The ground-state spin of Cu₁₀Cr₅ as a pentagonal cupola

Sites 1…10 are Cu²⁺ (s = 1/2); sites 11…15 are Cr³⁺ (s = 3/2). H = Σ J Sᵢ·Sⱼ over 25 bonds (model values, cm⁻¹):
J = 10 on the path 1–2–…–10, the path 11–12–…–15, 1–10, 1–11, 2–11, 3–12, 4–12, 5–13, 6–13, 7–14, 8–14, 9–15, 10–15, 11–15
Without diagonalizing, which total spin from 1/2 to 25/2 has the least energy E(S)? M is the total Sᶻ.

Bounds are rounded outwards (lower ones down, upper ones up). Differences and the percentage come from the printed bounds.

Lieb–Mattis fails on the loop 1–2–11–1, with its 3 antiferromagnetic bonds. A best collinear state turns 3, 4, 7…11, 13 down and frustrates 1–2, 3–4, 5–6, 7–8, 8–9, 9–10, 14–15, for an energy −212.5 + 2×37.5 = −137.5 and |M| = 1/2. A matrix-product state certifies E(1/2) ≤ −217.43. Any sector with a lower bound above that is out.

Split H − 27.5M into solvable pieces and their symmetry images, whose minima add up to a lower bound. S(A) sums the spins on the sites A, and a ⊗ b → c gives the sizes of two spins and of their sum. M′ is a piece's own M:
  5 S₁·S₂ − 5M′ is least at 1/2 ⊗ 1/2 → 0: 5×(−0.75) − 5×0 = −3.75; likewise S₃·S₄, S₅·S₆, S₇·S₈ and S₉·S₁₀
  5 S₁·S₁₀ − 5M′ is least at 1/2 ⊗ 1/2 → 0: 5×(−0.75) − 5×0 = −3.75; likewise S₂·S₃, S₄·S₅, S₆·S₇ and S₈·S₉
  2.5 S₁₁·S(12,15) is least at 3/2 ⊗ 3 → 3/2: 2.5×(−6) = −15; likewise S₁₂·S(11,13), S₁₃·S(12,14), S₁₄·S(13,15) and S₁₅·S(11,14)
  2.5 S(1,2,11)² − 7.5M′ is least at spin 1/2: 2.5×0.75 − 7.5×(1/2) = −1.875; likewise S(3,4,12)², S(5,6,13)², S(7,8,14)² and S(9,10,15)²
  5 S(1,15)·S(10,11) − 10M′ is least at 2 ⊗ 2 → 1: 5×(−5) − 10×1 = −35 [5 images]
Bonds in several pieces get their full J: 2×5 = 10 on 1–2, 1–10, 1–11; 5 + 2×2.5 = 10 on 11–12 (and bonds equivalent by symmetry). The pieces' fields total 10 + 7.5 + 2×5 = 27.5 on 1…10; 2×10 + 7.5 = 27.5 on 11…15. Subtract the squares' s(s+1) terms, 65.625. The sum is −5×3.75 − 5×3.75 − 5×15 − 5×1.875 − 5×35 − 65.625 = −362.5, so at M = S, E(S) ≥ −362.5 + 27.5S. That reaches −217.43 at S ≈ 5.28, and excludes S ≥ 11/2.

A moment bound minimizes ⟨H⟩ requiring only ⟨O†O⟩ ≥ 0 for spin polynomials O of a given degree (at degree 3, scalars and vectors on connected sites), and that S² acts as S(S+1) in the moments used. Optimality adds two facts about a sector's lowest state: ⟨[H, Sᵢ·Sⱼ×Sₖ]⟩ = 0, and ⟨[O, [H, O]]⟩ ≥ 0 for O = Σ c Sᵢ·Sⱼ. Certified bounds on E(S) (costs are for S = 1/2), with a dash where one wasn't run:
S | multiplets | degree 1 (14 moments, <0.1 s) ≥ | degree 2 (506, 1 s) ≥ | + optimality (506, 2 s) ≥ | + degree 3 (1846, 6 s) ≥ | trial ≤
1/2 | 13,740 | −317.12 | −221.99 | −221.23 | −219.09 | −217.43
3/2 | 23,656 | −311.52 | −215.71 | −214.73 | −212.62 | −208.58
5/2 | 27,569 | −302.15 | −204.75 | – | – | –
7/2 | 25,670 | −288.95 | −189.09 | – | – | –
9/2 | 20,015 | −271.84 | −168.57 | – | – | –
The spins not listed are already excluded.

Degree 1 removes none; degree 2 removes S = 3/2 to 9/2. E(1/2) is enclosed to 1.66 cm⁻¹ (0.76% of 217.43). So the ground state has S = 1/2, as the collinear state suggests. The lowest level of another spin lies between −212.62 + 217.43 = 4.81 and −208.58 + 219.09 = 10.51 cm⁻¹ higher.

Uncertified, symmetrized ⟨Sᵢ·Sⱼ⟩ at S = 1/2 in the last relaxation (trial state in brackets), for one bond of each symmetry class: 0.18 (0.19) on 1–2, −0.43 (−0.43) on 1–10, −0.95 (−0.95) on 1–11, −2.24 (−2.21) on 11–12.